Replacing the long-range repulsion in 1,3,5-trimethylenebenzene by a short-range lower bound

The molecule is C₉H₉, with the SMILES [CH2]c1cc([CH2])cc([CH2])c1. Its nine carbons, numbered in that order, have one π orbital each, and the nine bonds are 1–2–3–4–5, 6–7–8, 2–9, 4–6 and 7–9. The Hamiltonian is H = −t Σ hᵢⱼ + U Σ nᵢ↑nᵢ↓ + Σ Vᵢⱼ(nᵢ − 1)(nⱼ − 1), where hᵢⱼ = Σσ (c†ᵢσ cⱼσ + h.c.) hops along a bond. Here t = 2.4 eV and U = 8 eV. The geometry is idealized as flat, with bonds of 1.4 Å, regular rings and radial bonds from the rings. The last sum has each pair of atoms once. At r Å apart, Vᵢⱼ is the screened form U/(2√(1 + 0.6117r²)) rounded to 0.01 eV, which at the shortest distances gives 2.70 eV at 1.40 Å, 1.87 eV at 2.42 Å and 1.66 eV at 2.80 Å.

E₀ is the lowest energy of this finite Pariser–Parr–Pople model with nine π electrons. How much of the repulsion can a short-range model keep, while staying below it as an operator?

Bounds are rounded outwards (lower ones down, upper ones up), and the uniform repulsion W is rounded down. Errors come from the printed numbers.

Up to one-body terms the repulsion is ½Σᵢⱼ Vᵢⱼnᵢnⱼ, with Vᵢᵢ = U. Its rows for inequivalent atoms are:
atom 1: 8.00, 2.70, 1.87, 1.31, 1.02, 1.16, 1.31, 1.02, 1.87
atom 2: 2.70, 8.00, 2.70, 1.87, 1.31, 1.66, 1.87, 1.31, 2.70
atom 3: 1.87, 2.70, 8.00, 2.70, 1.87, 1.87, 1.66, 1.16, 1.87

Put xᵢ = nᵢ − 1, so that Σxᵢ = 0; all eigenvalues below are on such neutral vectors. If V − W is positive semidefinite on them, dropping ½x·(V − W)x can only lower the energy. This is Onsager's argument, and it leaves the repulsion W and a one-body potential. The simpler model's ground state, tried in the full H, also gives an upper bound. A uniform on-site W can be as large as V's least eigenvalue, 4.641 eV, whose charge pattern is (0.07, −0.44, 0.37, −0.44, 0.07, 0.37, −0.44, 0.07, 0.37). With W = 4.64 eV, the dropped term's mean in H's numerical ground state is spread over V's eigenvectors as follows.

eigenvalue v | ⟨x²⟩ along it | ½(v − 4.64)⟨x²⟩
4.641 | 0.5641 | 0.0003
4.885 (2 modes together) | 0.9384 | 0.115
5.760 (2 modes together) | 0.5158 | 0.289
6.186 | 0.2349 | 0.182
8.594 (2 modes together) | 0.2124 | 0.420

A small semidefinite program then chooses, for each of three ranges, a W that is positive semidefinite on neutral vectors and makes that mean nearly least, and V − W ⪰ 0 is checked exactly after rounding. The table has one entry of each symmetry class where some W isn't 0.

atom or pair | V | W on-site | W up to one bond | W up to two bonds
1 | 8.00 | 5.95 | 6.14 | 6.97
2 | 8.00 | 4.21 | 5.59 | 6.21
3 | 8.00 | 5.13 | 5.51 | 6.45
1–2 | 2.70 | 0 | 0.73 | 1.39
2–3 | 2.70 | 0 | 0.48 | 1.04
1–3 | 1.87 | 0 | 0 | 0.71
2–4 | 1.87 | 0 | 0 | 0.09
3–6 | 1.87 | 0 | 0 | 0.33

Each interacting model's energy is certified by Barta's inequality in Lieb's cone of spin-reflection-positive states, in about 0.04 s. The best determinant found, with Sᶻ = 3/2, gives −14.883 eV, which is 0.923 eV above the last row's upper bound. Errors are measured from that bound, as shares of this correlation energy.

W | largest eigenvalue of V − W | dropped term's mean in H's state | Σ⟨nᵢ↑nᵢ↓⟩ in the simpler model | E₀ ≥ | E₀ ≤ | lower bound's error
none (Hartree) | 8.59 | 6.726 | degenerate | −24.310 | – | 921%
uniform on-site | 3.95 | 1.006 | 1.34 | −16.884 | −15.728 | 117%
on-site | 3.56 | 0.695 | 1.30 | −16.548 | −15.755 | 80%
up to one bond | 1.97 | 0.317 | 1.26 | −16.133 | −15.795 | 35%
up to two bonds | 0.44 | 0.061 | 1.24 | −15.869 | −15.805 | 6.8%
all of V | 0.00 | 0.000 | 1.23 | −15.807 | −15.806 | –

Cutting V off in the fluctuations x, while keeping the one-body potential, isn't safe. Taking U alone or U and the bonds' Vᵢⱼ as W leaves least eigenvalues of −3.36 and −3.62 eV in V − W, and gives energies of about −13.017 and −15.591 eV, both above E₀.